A Delsarte–Yudin test of the cross-polytope in 16 dimensions as a ground state of 1/r⁶ on S¹⁵

N = 32 classical particles lie on the unit sphere in ℝ¹⁶, and r is the chord between two. The energy E sums 1/r⁶ over all 496 pairs, and E₀ is its minimum. The candidate is the vectors in ℝ¹⁶ with 1 entry ±1 and any others 0, normalized.

Bounds are rounded outwards (lower ones down, upper ones up).

A vector that shares j nonzero positions with a given one, i of them with the opposite sign, can be chosen in C(1, j) C(j, i) C(15, 1 − j) 2^(1 − j) ways, and the inner product is j − 2i.

With t = x·y = 1 − r²/2, a pair has f(t) = 1/(2 − 2t)³. The zonal polynomials of S¹⁵ are P₁ = t, P₂ = (16t² − 1)/15, P₃ = (6t³ − t)/5, P₄ = (120t⁴ − 36t² + 1)/85, … Decimals are calculated from unrounded values, and then rounded.
t | partners n | f | P₂ | P₃ | P₄
−1 | 1 | 1/64 | 1 | −1 | 1
0 | 30 | 1/8 | −1/15 | 0 | 1/85
So E/N = ½ Σ n f = 241/128. The candidate's structure factors S_k = 1 + Σ n P_k are S₁ = 0, S₂ = 0, S₃ = 0, S₄ = 40/17, so it's a 3-design. Any configuration's S_k are sums of squares, and for h = Σ c_k P_k,
2E/N = 32c₀ − h(1) + Σ n (f − h) + Σ_(k≥1) c_k S_k.
A bound needs h ≤ f and c₁, c₂, … ≥ 0.

Equality needs h to touch f at each of the candidate's values of t, tangentially except at −1. That takes degree 2, which the design's strength covers. The divided differences of f at −1, 0, 0 are
order 0: 1/64, 1/8, 1/8
order 1: 7/64, 3/8
order 2: 17/64
Newton's products expand as
t + 1 = 1 + P₁
(t + 1)t = 1/16 + P₁ + (15/16) P₂
So h = 145/1024 + (3/8) P₁ + (255/1024) P₂. The slack f − h = (1/64)(t + 1)t²(31 − 44t + 17t²)/(1 − t)³ is nonnegative on [−1, 1).

Hence E₀/N ≥ (32c₀ − h(1))/2 = (32 × 145/1024 − 49/64)/2. Both slack sums vanish exactly on the candidate, so it is a ground state, and 1.88281 ≤ E₀/N ≤ 1.88282. Newton's products have no negative coefficient on P₁, P₂, …, so the proof works for every f with nonnegative derivatives: the candidate is universally optimal in Cohn and Kumar's sense.

Lower degrees give 1.76 (degree 1, contacts at −0.032).